Sum-rule bounds on the Van Vleck susceptibility of NF₂⁺

NF₂⁺ lies in the yz plane, with z pointing from N along the bisector of its two equal bonds. It has N–F = 1.24 Å and ∠FNF = 108°. Ĥ is the Coulomb Hamiltonian of 8 electrons (16 more are frozen) in 8 orbitals: 1b₁² 4b₂² 1a₂² 6a₁² of Hartree–Fock (RHF) in aug-cc-pVDZ, and the 4 virtual combinations spanning their coupled response to a magnetic field along x. Its rounded integrals define a finite-basis problem, not the continuum one. Energies are in Eh, with totals counted from E(RHF) = −252.762 Eh. The Fock levels are 1b₁ −1.201 (75% on F), 4b₂ −1.080 (100% on F), 1a₂ −1.075 (100% on F), 6a₁ −0.982 (53% on N), v₁ 0.261, v₂ 0.432, v₃ 0.559 and v₄ 1.517. Percentages are uncertified weights of orbitals on sets of like atoms and, below, of vectors in excitations i → a of the RHF determinant (only the largest are listed).

ψ is the lowest of 468 ¹A₁ states (in C₂v). An excited state n, at ω above it, has strength s = |⟨n|L_x|ψ⟩|², with the electrons' angular momentum taken about the centre of nuclear charge. Bound ξ_xx = ½Σs/ω in atomic units, from the sums m_k = Σsωᵏ, which are expectation values in ψ, and a sharp floor under ω. Bounds are rounded outwards. Widths are taken from the printed bounds; other table entries, intermediate steps and diagnostics use unrounded values.

L_x takes ψ into 432 excited ¹B₂ states, as 35% 4b₂ → v₃, 26% 6a₁ → v₁ and 20% 1a₂ → v₂. The lowest (97% 6a₁ → v₁) has ω ≥ Δ = 0.882. Both ψ and Δ come from an untimed diagonalization, and are then verified. The sums are m₀ = 22.8229, m₁ = 31.1570, m₂ = 47.5486 and m₃ = 81.8449. Putting every ω at Δ gives Unsöld's ξ_xx ≤ ½m₀/Δ = 11.411/0.882 ≈ 13.0. The mean is a₁ = m₁/m₀ = 1.3652, so by convexity ξ_xx ≥ 11.411/1.3652 ≈ 8.35. With the variance b₁² = m₂/m₀ − a₁² ≈ 0.2197, the worst case is a 2×2 matrix with elements a₁, b₁ and a* that has one level at Δ. That needs a* = 0.882 + 0.2197/(1.3652 − 0.882) ≈ 1.337, so ξ_xx ≤ 11.411/(1.3652 − 0.2197/1.337) ≈ 9.51. From m₃ the true element is a₂ ≈ 2.012, and 11.411/(1.3652 − 0.2197/2.012) ≈ 9.085 is a lower bound again. In general the sums through m_2k fix k Lanczos steps, and ξ_xx = ½m₀/(a₁ − b₁²/(a₂ − b₂²/…)). As the derivatives of 1/ω alternate in sign, this is too low when cut off after a_k (Gauss), and too high when closed by the a* that puts a pole at Δ (Radau):
k | a_k | b_k | a* | ξ_xx ≥ | ≤ | width/middle
1 | 1.365 | 0.4687 | 1.337 | 8.35 | 9.51 | 13%
2 | 2.012 | 0.4467 | 1.178 | 9.085 | 9.160 | 0.82%
3 | 1.642 | 0.9198 | 2.703 | 9.136 | 9.150 | 0.15%
4 | 2.947 | 0.7734 | 3.329 | 9.14859 | 9.14955 | 0.010%

The 4 steps take 0.9 ms. At k = 2, Gauss puts the rounded strengths 17.89 at 1.119 and 4.93 at 2.258, and Radau 5.08 at 0.882, 14.19 at 1.282 and 3.55 at 2.391. The uncertified spectrum's main lines are 4.32 at 0.882 (97% 6a₁ → v₁), 2.08 at 1.134 (82% 1a₂ → v₂) and 12.4 at 1.261 (86% 4b₂ → v₃). Radau's pole at Δ gives 31% of its bound, and the real level 27% of ξ_xx. The upper side has 13% of the unrounded slack.

For comparison, coupled Hartree–Fock with all electrons and all of aug-cc-pVDZ gives ξ_xx = 14.7 (uncertified).